A moment bootstrap for the t–J–V model on the Bernal bilayer of honeycomb lattices at n = 5/8

Spin-½ electrons move on an infinite two-dimensional lattice with sites A, B, C and D in each cell, and the operators c are projected so that no site is doubly occupied. Each cell's bonds, with the far end's cell offset in brackets, are of two types:
  α (in the layers): A–B, C–D, B–A(1,0), D–C(1,0), B–A(0,1), D–C(0,1)
  β (between the layers): B–C
Coordination numbers are 3 for A and D, and 4 for B and C.

  H = Σ_bonds [−t T_ij + V n_i n_j + J(S_i·S_j − (1/4) n_i n_j)],

with T_ij = Σ_σ (c†_iσ c_jσ + h.c.), n_i = n_i↑ + n_i↓ and S_i the spin at i. Here t = 1, V = 1 and J = 0.3. There are n = 5/8 electrons per site, or 5/2 per cell, and e is the ground-state energy per site. Which families of operators raise the lower bound on e most?

Bounds on e are rounded outwards (lower ones down, upper ones up). Gaps and percentages come from the rounded bounds.

For any operators O_a, the matrix ⟨O_a† O_b⟩ is positive semidefinite. The expectation values (moments) of a ground state averaged over the symmetries of H obey this. So the least energy of all symmetric moments that do, and that have the given density, is a lower bound, which a sum of squares certifies. Sites are named by position, so B10 is site B of cell (1,0). The equations of motion
  [c↑(A11), H] = −[c↑(B01) + c↑(B10) + c↑(B11)] + 0.925 [n(B01) + n(B10) + n(B11)] c↑(A11) + 0.15([S(B01) + S(B10) + S(B11)]·σ c(A11))↑ + 0.5 n(A11) [c↑(B01) + c↑(B10) + c↑(B11)] − (S(A11)·σ [c(B01) + c(B10) + c(B11)])↑,
  [c↑(B00), H] = −[c↑(A00) + c↑(C00) + c↑(A01) + c↑(A10)] + 0.925 [n(A00) + n(C00) + n(A01) + n(A10)] c↑(B00) + 0.15([S(A00) + S(C00) + S(A01) + S(A10)]·σ c(B00))↑ + 0.5 n(B00) [c↑(A00) + c↑(C00) + c↑(A01) + c↑(A10)] − (S(B00)·σ [c(A00) + c(C00) + c(A01) + c(A10)])↑
suggest which O to try, with σ the Pauli matrices.

Positive density matrices on single bonds, kept throughout, give e ≥ −1.0506. At that optimum the amplitudes g = ⟨c†_i↑ c_j↑⟩ around site B have Σg² = 3 × 0.1804² + 0.2387² ≈ 0.155, within Pauli's limit ⟨n↑⟩(1 − ⟨n↑⟩) = 0.261 × 0.739 ≈ 0.193. Operators are taken from windows: those of radius 0 to 4, counted in bonds, around the site A00 hold 1, 4, 13, 28 and 49 sites. Taking as O every c_i and c†_i in the largest window gives −0.8437. That optimum has Σg² = 3 × 0.168² + 0.122² ≈ 0.100. The site is empty, spin up or spin down with probabilities 0.430, 0.285 and 0.285, and Cauchy–Schwarz limits Σg² to 0.430 × 0.285 ≈ 0.123. With windows of radius 0, 1, 2, 3 and 4 this bound is −1.0506, −1.0506, −0.8858, −0.8609 and −0.8437.

Upper bounds come from trial states. Uncorrelated sites, filled at random, have energy 1295/2048. A Fermi sea with one fixed spin direction on each site (a net spin of 0.31 per site) gives e ≤ −0.2086. Separate strips holding 6/7 of the bonds, in matrix-product states of bond dimension 120, give e ≤ −0.2221. A gap is the distance from a lower bound to −0.2221, relative to the energy 1295/2048 + 0.2221 ≈ 0.8544 gained over the uncorrelated sites.

Each round now tries every remaining family and keeps the best. One-site operators fill the window of radius 3, and the others that of radius 2, which has 12 bonds. Here a pair i, j is a bond; a triple i, j, k is any three connected sites; l is two bonds from i; ñ_i = n_i − 2/3. Adjoints and all spin components are included. The 5-site ρ is the density matrix of the sites B00 C00 D00 A01 A10. A ground state also has ⟨[H, O]⟩ = 0, which is tried for number-conserving O of low degree whose equation needs no new moments. Trials above a size limit were skipped. Each entry is the rise of the rounded lower bound, in percent of the distance 0.6216 from −0.8437 to the upper bound, and 0 stands for anything under 0.05.
family | new moments at first | round 1 | round 2 | round 3 | round 4 | round 5
{n_i, S_i, c†_i c_j} | 164 | 42.6 | 16.0 | 0.5 | 0.4 | kept
c_i c_j | 24 | 0 | 0.6 | 0 | 0 | 0
ñ_i c_j | 141 | 40.7 | 21.8 | kept | kept | kept
S_i c_j | 176 | 44.5 | kept | kept | kept | kept
S_i S_j | 33 | 0 | 0 | 0 | 0 | 0.2
c_i c_j c_k | 227 | 0 | 0 | 0 | 0 | not tried
c_i c_l | 118 | 0 | 0 | 0 | 0 | 0
ñ_i c_l | 389 | 0 | 0.2 | 1.5 | not tried | not tried
S_i c_l | 547 | 0 | 1.4 | 1.7 | kept | kept
S_i S_l | 139 | 0 | 0 | 0 | 0 | not tried
5-site ρ | 289 | 21.4 | 10.2 | 0.2 | 0.1 | not tried
⟨[H, O]⟩ = 0 | 0 | no equations | no equations | 0.1 | 0 | 0
Once S_i c_j is in, the gain from S_i c_l grows from 0% to 1.4%. Once ñ_i c_j is in, the gain from ñ_i c_l grows from 0.2% to 1.5%.

In the ladder each row adds to those above it. The last columns are some uncertified means at one optimum. Sums and limits use their unrounded values.
added | moments | largest matrix | seconds for this solve alone | lower bound | gap | T_ij on α | S_i·S_j on α | n_i n_j on α | T_ij on β | n_i n_j on β | Σg² | its Cauchy–Schwarz limit
bonds only | 8 | 2 | <0.1 | −1.0506 | 97% | 0.722 | −0.188 | 0.250 | 0.955 | 0.045 | 0.155 | 0.125
c_i | 55 | 49 | <0.1 | −0.8437 | 73% | 0.672 | −0.188 | 0.250 | 0.490 | 0.140 | 0.100 | 0.123
S_i c_j | 231 | 73 | 0.3 | −0.5673 | 40% | 0.501 | −0.088 | 0.250 | 0.538 | 0.061 | 0.065 | 0.125
ñ_i c_j | 431 | 97 | 0.6 | −0.4321 | 25% | 0.472 | −0.106 | 0.300 | 0.524 | 0.177 | 0.059 | 0.125
S_i c_l | 1325 | 151 | 6 | −0.4218 | 23% | 0.473 | −0.094 | 0.301 | 0.501 | 0.179 | 0.058 | 0.125
{n_i, S_i, c†_i c_j} | 1454 | 151 | 7 | −0.4192 | 23% | 0.472 | −0.099 | 0.302 | 0.499 | 0.183 | 0.057 | 0.125
S_i S_j | 1525 | 151 | 6 | −0.4179 | 23% | 0.473 | −0.095 | 0.303 | 0.501 | 0.183 | 0.058 | 0.125

From the bound −0.4179 after round 5, leaving out S_i c_j costs 0.0894; c_i costs 0.0852; ñ_i c_j costs 0.0431; S_i c_l costs 0.0093; {n_i, S_i, c†_i c_j} costs 0.0039; S_i S_j costs 0.0013.

The gap 0.1958 of the best bound splits among the terms of H by the difference of their uncertified means:
term | coefficient per site | mean in the bound | in the best trial state | part of the gap
T_ij on α bonds | −1.5 | 0.473 | 0.376 | 0.146
S_i·S_j on α bonds | 0.45 | −0.095 | −0.046 | 0.022
n_i n_j on α bonds | 1.3875 | 0.303 | 0.323 | 0.028
T_ij on β bonds | −0.25 | 0.501 | 0.494 | 0.002
S_i·S_j on β bonds | 0.075 | −0.030 | −0.015 | 0.001
n_i n_j on β bonds | 37/160 | 0.183 | 0.169 | −0.003

Result: −0.4179 ≤ e ≤ −0.2221, a gap of 23%. The best mean-field energy found, −0.2086, is too high by 0.0135 to 0.2093.